Weighted clusters for the mixed-spin (1/2, 1) Heisenberg model on a 4/9-depleted body-centred cubic lattice, J = (1, 1, 1, 1)

Spins 1/2 (A sites) and 1 (B and C sites) sit on an infinite body-centred cubic lattice with 4/9 of its sites removed. Its 3D cell has five sites (A1, A2, B1, B2, C), and B1(0,1,0) is B1 shifted by (0,1,0) cells. Each cell's twelve bonds form four symmetry classes:
class 1, J₁ = 1: A1–B1, A1–B1(0,1,0), A1–B1(1,1,0), A2–B2, A2–B2(1,0,0), A2–B2(1,1,0) (making sheets)
class 2, J₂ = 1: A1–A2, A1–A2(−1,0,0), A1–A2(0,1,0) (making sheets)
class 3, J₃ = 1: B1–C, B2–C(0,0,1) (making three-site paths)
class 4, J₄ = 1: B1–B2 (making dimers)
H = Σ J Sᵢ·Sⱼ counts each bond once, with ħ = 1. Bound the ground-state energy per site, e.

Bounds are rounded outwards (lower ones down, upper ones up). Unless stated otherwise, gaps and percentages come from the printed numbers.

Let c₁, c₂, c₃, c₄ be the means of ⟨S·S⟩ over each class. Then e = 1.2 c₁ + 0.6 c₂ + 0.4 c₃ + 0.2 c₄. Adding angular momenta shows 2c₃ ≥ −3 on a two-arm star (C, B1, B2(0,0,−1)), 3c₁ + c₃ + c₄ ≥ −9/2 on a five-arm star (B1, A1, A1(0,−1,0), A1(−1,−1,0), B2, C) and 3c₁ + 3c₂ ≥ −11/4 on a six-arm star (A1, A2, A2(−1,0,0), A2(0,1,0), B1, B1(0,1,0), B1(1,1,0)). Multiplying by 0.1, 0.2 and 0.2 and summing gives e ≥ −1.7500.

Any state bounds e from above. These repeat a unit along the given cell vectors, perhaps with commuting or disjoint gates on top, so that interval arithmetic can evaluate them on the infinite lattice.
optimized unit | repeated by | e ≤
ten unentangled spins | (1,0,0) (0,1,0) (0,0,2) | −1.35 + 10⁻⁶
ten spins with 24 commuting gates exp(−iθSᶻSᶻ), one a bond, in local axes | (1,0,0) (0,1,0) (0,0,2) | −1.5573
one 10-site cluster | (1,0,0) (0,1,0) (0,0,2) | −1.4876
one 10-site cluster joined by two 3-site and two 2-site gates | (1,0,0) (0,1,0) (0,0,2) | −1.5413

For Anderson's cluster bound, spread one cell's total couplings, 6 for c₁, 3 for c₂, 2 for c₃ and 1 for c₄, over the matching terms in a cluster, to make an operator W. Averaged over its symmetry copies, ⟨W⟩ = 5e in the ground state, so e ≥ λ/5 for its lowest eigenvalue λ. The weights can be tuned, and other terms added with weights that cancel over equivalent places, since neither changes that average. These are five of 32 clusters tried with tuned weights, each the best trade-off of bound and simplicity in its size range, except IV, picked as a weaker contrast:
I, B1 with its five neighbours and one further site: B1, A1, B2, A1(0,−1,0), A1(−1,−1,0), C, A2(−1,−1,0)
II, B1 with its five neighbours and three further sites: B1, A1, B2, A1(0,−1,0), A1(−1,−1,0), C, A2, A2(−1,0,0), A2(0,1,0)
III, a class-1 bond with eight of its nine neighbours: A1, B1, B2, C, A2, A2(−1,0,0), A1(0,−1,0), A1(−1,−1,0), B1(0,1,0), B1(1,1,0)
IV, a class-2 hexagon with two of its 20 neighbours and two further sites: A1, A2, A1(1,0,0), A2(1,1,0), A1(1,1,0), A2(0,1,0), B1(1,1,0), B2(1,1,0), C(1,1,0), C(1,1,1)
V, a class-1 bond with its nine neighbours and one further site: A1, B1, B2, C, A2(0,1,0), A2, A2(−1,0,0), A1(0,−1,0), A1(−1,−1,0), A2(−1,−1,0), B1(0,1,0), B1(1,1,0)

The table has certified lower bounds on e, with the number of free weights in brackets. The gap is from a row's best bound to the best trial state's energy, relative to that energy's magnitude, 1.5573.
cluster | sites | bonds by class | equal weights | tuned weights | added pair terms | added four-site terms | gap | seconds
I | 7 | 4+2+1+1 | −1.8009 | −1.7903 (2) | −1.7734 (6) | −1.7717 (21) | 14% | 0.3
II | 9 | 5+5+1+1 | −1.8268 | −1.7682 (4) | −1.7623 (10) | −1.7622 (60) | 13% | 1
III | 10 | 7+4+1+1 | −1.8184 | −1.7453 (4) | −1.7366 (12) | −1.7365 (67) | 12% | 14
IV | 10 | 6+6+2+1 | −1.7710 | none free | none free | none free | 14% | <0.1
V | 12 | 8+7+1+1 | −1.8119 | −1.7236 (7) | −1.6995 (23) | not run | 9.1% | 20
On V, tuned weights close 35% of the gap from −1.8119 and added pair terms 9.5%. The 9 sites of II beat the 10 of IV by 0.0088.

Number the sites of V from 1 to 12. Each row's terms share its weight evenly.
for | terms | equal weight | mean in a ground state of that W | tuned weight
c₁ | 1–2 | 0.75 | −0.403 | 2.1
c₁ | 1–11, 1–12 | 1.5 | −0.689 | 1.6
c₁ | 2–8, 2–9 | 1.5 | −0.516 | 2.3
c₁ | 3–6, 3–7 | 1.5 | −0.746 | 0
c₁ | 3–10 | 0.75 | −0.722 | 0
c₂ | 1–5 | 3/7 | −0.261 | 0.9
c₂ | 1–6, 1–7 | 6/7 | −0.224 | 1.8
c₂ | 6–8, 7–9 | 6/7 | −0.378 | 0.1
c₂ | 8–10, 9–10 | 6/7 | −0.357 | 0.2
c₃ | 2–4 | 2 | −1.660 | 2
c₄ | 2–3 | 1 | −1.035 | 1
Equal weights let c₁ be −0.746 on 3–6 but −0.403 on the equivalent 1–2. Tuning gives these two terms the weights 0 and 2.1, and both means become −0.592 in a mixture of the tuned W's lowest states. For total Sᶻ = 1/2, 3/2, 5/2, 7/2, 9/2, W's lowest levels are −8.6188, −8.6188, −8.4819, −8.2757, −7.9762, and no other sector goes below the least of them. With these rounded weights, interval Cholesky factorization proves W ≥ −8.6189, so e ≥ −1.7238. The table's −1.7236 comes from a separate certificate, with the weights tuned to seven decimals.

That optimum still tells apart operators that the lattice makes equivalent. Added terms equalize the sets (a), (b) and (c) in turn, each the best of up to four tried, using seven of the 16 further free weights.
set | added terms | mean just before its turn | weight
(a) | S·S on 1–3 | 0.493 | 0.696
(a) | S·S on 2–6, 2–7 | 0.449 | −1.393
(a) | S·S on 2–10 | 0.421 | −0.717
(a) | S·S on 3–8, 3–9 | 0.499 | 0.523
(a) | S·S on 5–11, 5–12 | 0.500 | 0.409
(a) | S·S on 6–12, 7–11 | 0.499 | 0.482
(b) | S·S on 1–10 | −0.226 | 0.412
(b) | S·S on 6–9, 7–8 | −0.334 | −0.412
(c) | S·S on 2–11, 2–12 | 0.860 | −0.156
(c) | S·S on 11–12 | 1.000 | 0.156
The eleven earlier weights are now 2.108, 2.184, 1.982, −0.168, −0.106, 1.189, 2.11, −0.151, −0.148, 2, 1. With this rounding, W ≥ −8.5050, so e ≥ −1.7010, a gain of 0.0228. With unrounded weights, the three steps bring 66%, 21% and 13% of the gain. The table's −1.6995 comes from a separate certificate, with all 23 free weights tuned to seven decimals.

The best lower bound is the table's entry for V with added pair terms, whose certificate isn't printed. So −1.6995 ≤ e ≤ −1.5573, which is 0.2073 to 0.3495 below the unentangled state's −1.35. Quantum Monte Carlo on 1280 sites at temperature 1/20 gives an uncertified −1.5935 ± 0.0003, 75% of the way from the lower bound to the upper.
uncertified mean | optimum of cluster V | best trial state | difference × coefficient in e
c₁ | −0.5821 | −0.5554 | 0.0320
c₂ | −0.3053 | −0.2740 | 0.0188
c₃ | −1.4620 | −1.2489 | 0.0852
c₄ | −1.1652 | −1.1345 | 0.0061
The last column adds up to 0.1421, which differs from cluster V's gap of 0.1422 owing to rounding.

Retuning cluster III, without added terms, at other values of J₄ gives these bounds, beside its uncertified means:
J₄ | e ≥ | c₁ | c₂ | c₃ | c₄
0.25 | −1.5947 | −0.58 | −0.34 | −1.62 | −0.83
0.5 | −1.6394 | −0.59 | −0.34 | −1.58 | −0.96
0.75 | −1.6899 | −0.59 | −0.34 | −1.54 | −1.06
1.25 | −1.8045 | −0.58 | −0.35 | −1.47 | −1.22
1.5 | −1.8669 | −0.58 | −0.36 | −1.43 | −1.28
2 | −1.9995 | −0.57 | −0.36 | −1.37 | −1.37
Used as a trial state at another J₄, the original ground state has energy e + (0.2 c₄)(J₄ − 1), which can't be below that row's bound. Since e ≤ −1.5573, J₄ = 0.25 gives c₄ ≤ (−1.5947 + 1.5573)/(−0.15) ≤ 0.250.